Building the Kantorovich potential of four electrons on 8 sites of a triangular lattice

A finite lattice model has four electrons, at most one per site. Along two unit vectors at 60°, the sites are A (0,0), B (2,0), C (1,1), D (2,1), E (3,1), F (3,2), G (1,3), H (2,3):

  A   B
     C D E
          F
       G H

The Coulomb pair energy 36/r is rounded to w = 36, 21, 18, 14, 12, 10, 8 at squared distances r² = 1, 3, 4, 7, 9, 13, 19. The mean occupations are ρ = A 0.3, B 0.4, C 0.3, D 0.7, E 0.9, F 0.7, G 0.3, H 0.4. A plan is a mixture of configurations (lists of occupied sites) with these means, and V is the least mean repulsion of any plan. No quantum state with these occupations has less.

The pair energies are
   B  C  D  E  F  G  H
A 18 21 14 10  8 10  8
B    36 36 21 14 14 12
C       36 18 14 18 14
D          36 21 21 18
E             36 18 21
F                21 36
G                   36

Given any potential u on the sites, call a configuration's repulsion minus its sum of u its net energy. If c is the lowest of the 70 net energies, averaging gives V ≥ c + Σ u_i ρ_i. Start from the Hartree potential Σ_{j≠i} w_ij ρ_j, rounded: u = A 44, B 79, C 83, D 90, E 81, F 80, G 74, H 79. The lowest is BCEH, with c = 122 − 79 − 83 − 81 − 79 = −200, so V ≥ −200 + 315.4 = 115.4.

If every lowest configuration has at most k electrons in a set S, but ρ(S) > k, raising u on S by δ gains δ(ρ(S) − k), until a fuller configuration ties. Each step scans many sets for an S with a large gain. It lists the configurations that are lowest, then one that ties with them soonest and its present net energy.
1. S = DE has ρ = 1.6 but gets 1 from BCEH. CDEH has 2 there, at 143 − 83 − 90 − 81 − 79 = −190, so δ = 10. Now u = (44, 79, 83, 100, 91, 80, 74, 79), c = −210, V ≥ 121.4.
2. S = DEF has ρ = 2.3 but gets at most 2 from BCEH, CDEH. CDEF has 3 there, at 161 − 83 − 100 − 91 − 80 = −193, so δ = 17. Now u = (44, 79, 83, 117, 108, 97, 74, 79), c = −244, V ≥ 126.5.
3. S = ABFH has ρ = 1.8 but gets 1 from CDEF, CDEH. ADEF has 2 there, at 125 − 44 − 117 − 108 − 97 = −241, so δ = 3. Now u = (47, 82, 83, 117, 108, 100, 74, 82), c = −247, V ≥ 128.9.
4. S = ABCEFGH has ρ = 3.3 but gets 3 from ADEF, ADEH, CDEF, CDEH. BEFG has 4 there, at 124 − 82 − 108 − 100 − 74 = −240, so δ = 7. Now u = (54, 89, 90, 117, 115, 107, 81, 89), c = −268, V ≥ 131.
5. S = FH has ρ = 1.1 but gets 1 from ADEF, ADEH, BEFG, CDEF, CDEH, CEFG. BDFH has 2 there, at 137 − 89 − 117 − 107 − 89 = −265, so δ = 3. Now u = (54, 89, 90, 117, 115, 110, 81, 92), c = −271, V ≥ 131.3.

The lowest configurations can now be mixed into ρ, and such a plan attains the bound:
probability | configuration | repulsion | sum of u
0.3 | ADEF | 14 + 10 + 8 + 36 + 21 + 36 = 125 | 396
0.3 | BEFG | 21 + 14 + 14 + 36 + 18 + 21 = 124 | 395
0.3 | CDEH | 36 + 18 + 14 + 36 + 18 + 21 = 143 | 414
0.1 | BDFH | 36 + 14 + 12 + 21 + 18 + 36 = 137 | 408
Hence V = 0.3·125 + 0.3·124 + 0.3·143 + 0.1·137 = 131.3, which is 26.4 below the mean field, Σ_{i<j} w_ij ρ_i ρ_j = 157.7. Relative to that 26.4, the gap was 60% initially, 38% after step 1, 9.1% after step 3 and 1.1% after step 4.

An error in the potential leaves the bound valid, at this price:
change | a lowest configuration | change in c | change in Σ u_i ρ_i | loss
u_E + 5 | ADEF | −5 | 4.5 | 0.5
u_E − 5 | BDFH | 0 | −4.5 | 4.5
u_F + 5 | ADEF | −5 | 3.5 | 1.5
u_F − 5 | ADEH | 0 | −3.5 | 3.5
u_H + 5 | ADEH | −5 | 2 | 3
u_H − 5 | ADEF | 0 | −2 | 2
u_C + 5 | CDEF | −5 | 1.5 | 3.5
u_C − 5 | ADEF | 0 | −1.5 | 1.5